A parabolic quantum dot with Dresselhaus coupling

An electron in the continuum plane has H = ½π² + ½r² + (1/3)(σ_xπ_x − σ_yπ_y), with π = p, Pauli matrices σ and ħ = m = e = 1. Enclose E, the lowest level with J = L_z − σ_z/2 = 3/2.

Bounds, including intermediate ones, are rounded outwards (lower ones down, upper ones up). Relative gaps and percentages come from the printed numbers.

With n₊ and n₋ circular quanta, L_z = n₊ − n₋ and the energy is 1 + n₊ + n₋. The coupling raises n₊ while turning ↓ to ↑, with the squared element (1/9)(n₊ + 1), and raises n₋ while turning ↑ to ↓, with (1/9)(n₋ + 1). The sector is a chain with energies aᵢ and bonds bᵢ from i to i + 1:
i | n₊, n₋, spin | aᵢ | bᵢ²
0 | 1, 0, ↓ | 2 | 2/9
1 | 2, 0, ↑ | 3 | 1/9
2 | 2, 1, ↓ | 4 | 1/3
3 | 3, 1, ↑ | 5 | 2/9
4 | 3, 2, ↓ | 6 | 4/9
5 | 4, 2, ↑ | 7 | 1/3
6 | 4, 3, ↓ | 8 | 5/9
7 | 5, 3, ↑ | 9 | 4/9

Read as a gauge field, the coupling costs 1/9, and the diamagnetic inequality gives H ≥ 1 − 1/9 = 8/9.

Cutting the chain gives upper bounds. For lower bounds, Cauchy–Schwarz trades each bond b of the tail for shifts −w and −b²/w of its two sites. If the tail then stays above ε, there are at most as many levels below ε as negative pivots dᵢ = aᵢ − ε − bᵢ²/dᵢ₊₁.

Keep 3 sites, with w alternating between 0.11 and 0.056 from b₂ on. Site 3 becomes 5 − 0.056 − (1/3)/0.11 ≥ 1.91369, and site 4 becomes 6 − 0.11 − (2/9)/0.056 ≥ 1.92174. Every two sites these rise by 0.99 and 0.016. At ε = 1.80530:
  d₂ = 2.1947 − 0.11 ≈ 2.0847
  d₁ = 1.1947 − (1/9)/2.0847 ≈ 1.1414016
  d₀ = 0.1947 − (2/9)/1.1414016 ≈ 0.0000076
With no negative pivots, E ≥ 1.80530. The plain cut at ε = 1.80570 has
  d₂ = 2.1943
  d₁ = 1.1943 − (1/9)/2.1943 ≈ 1.1436638
  d₀ = 0.1943 − (2/9)/1.1436638 ≈ −0.0000073
With one negative pivot, E ≤ 1.80570.

Keep 6 sites, with w alternating between 0.056 and 0.078 from b₅ on. Site 6 becomes 8 − 0.078 − (1/3)/0.056 ≥ 1.9696190476, and site 7 becomes 9 − 0.056 − (5/9)/0.078 ≥ 1.8214928774. Every two sites these rise by 0.016 and 0.58. At ε = 1.8053207789:
  d₅ = 5.1946792211 − 0.056 ≈ 5.13867922
  d₄ = 4.1946792211 − (4/9)/5.13867922 ≈ 4.1081892058
  d₃ = 3.1946792211 − (2/9)/4.1081892058 ≈ 3.14058672168
  d₂ = 2.1946792211 − (1/3)/3.14058672168 ≈ 2.088541940753
  d₁ = 1.1946792211 − (1/9)/2.088541940753 ≈ 1.1414788955796
  d₀ = 0.1946792211 − (2/9)/1.1414788955796 ≈ 0.000000000062
With no negative pivots, E ≥ 1.8053207789. The plain cut at ε = 1.8053207805 has
  d₅ = 5.1946792195
  d₄ = 4.1946792195 − (4/9)/5.19468 ≈ 4.1091216
  d₃ = 3.1946792195 − (2/9)/4.1091216 ≈ 3.140598994
  d₂ = 2.1946792195 − (1/3)/3.140598994 ≈ 2.0885423539
  d₁ = 1.1946792195 − (1/9)/2.0885423539 ≈ 1.141478904503
  d₀ = 0.1946792195 − (2/9)/1.141478904503 ≈ −0.000000000016
With one negative pivot, E ≤ 1.8053207805.

In exact arithmetic, with gaps relative to the oscillator energy 1:
sites | first w | lower | upper | relative gap | seconds
1 | 0.2 | 1.79 | 2.01 | 0.22 | 0.04
2 | 0.056 | 1.8049 | 1.8129 | 0.0080 | 0.04
3 | 0.11 | 1.80530 | 1.80570 | 4.0e-4 | 0.04
4 | 0.056 | 1.8053205 | 1.8053275 | 7.0e-6 | 0.04
5 | 0.087 | 1.80532077 | 1.80532092 | 1.5e-7 | 0.05
6 | 0.056 | 1.8053207789 | 1.8053207805 | 1.6e-9 | 0.05

The eigenstate's weights on sites 0 to 5 are about 0.8510, 0.1451, 0.0037, 1.2e-4, 1.6e-6 and 2.8e-8 (uncertified). They give ⟨σ_z⟩ ≈ −0.709. Second-order perturbation theory from site 0 gives 2 − (2/9)/1 ≈ 1.7778, which is below the best lower bound by 2.8% of 1.

The lowest level at six values of J:
J | without the coupling | lower | upper
3/2 | 2 | 1.80532 | 1.80533
1/2 | 1 | 0.89428 | 0.89429
−1/2 | 1 | 0.89428 | 0.89429
−3/2 | 2 | 1.80532 | 1.80533
−5/2 | 3 | 2.72699 | 2.72700
−7/2 | 4 | 3.65619 | 3.65620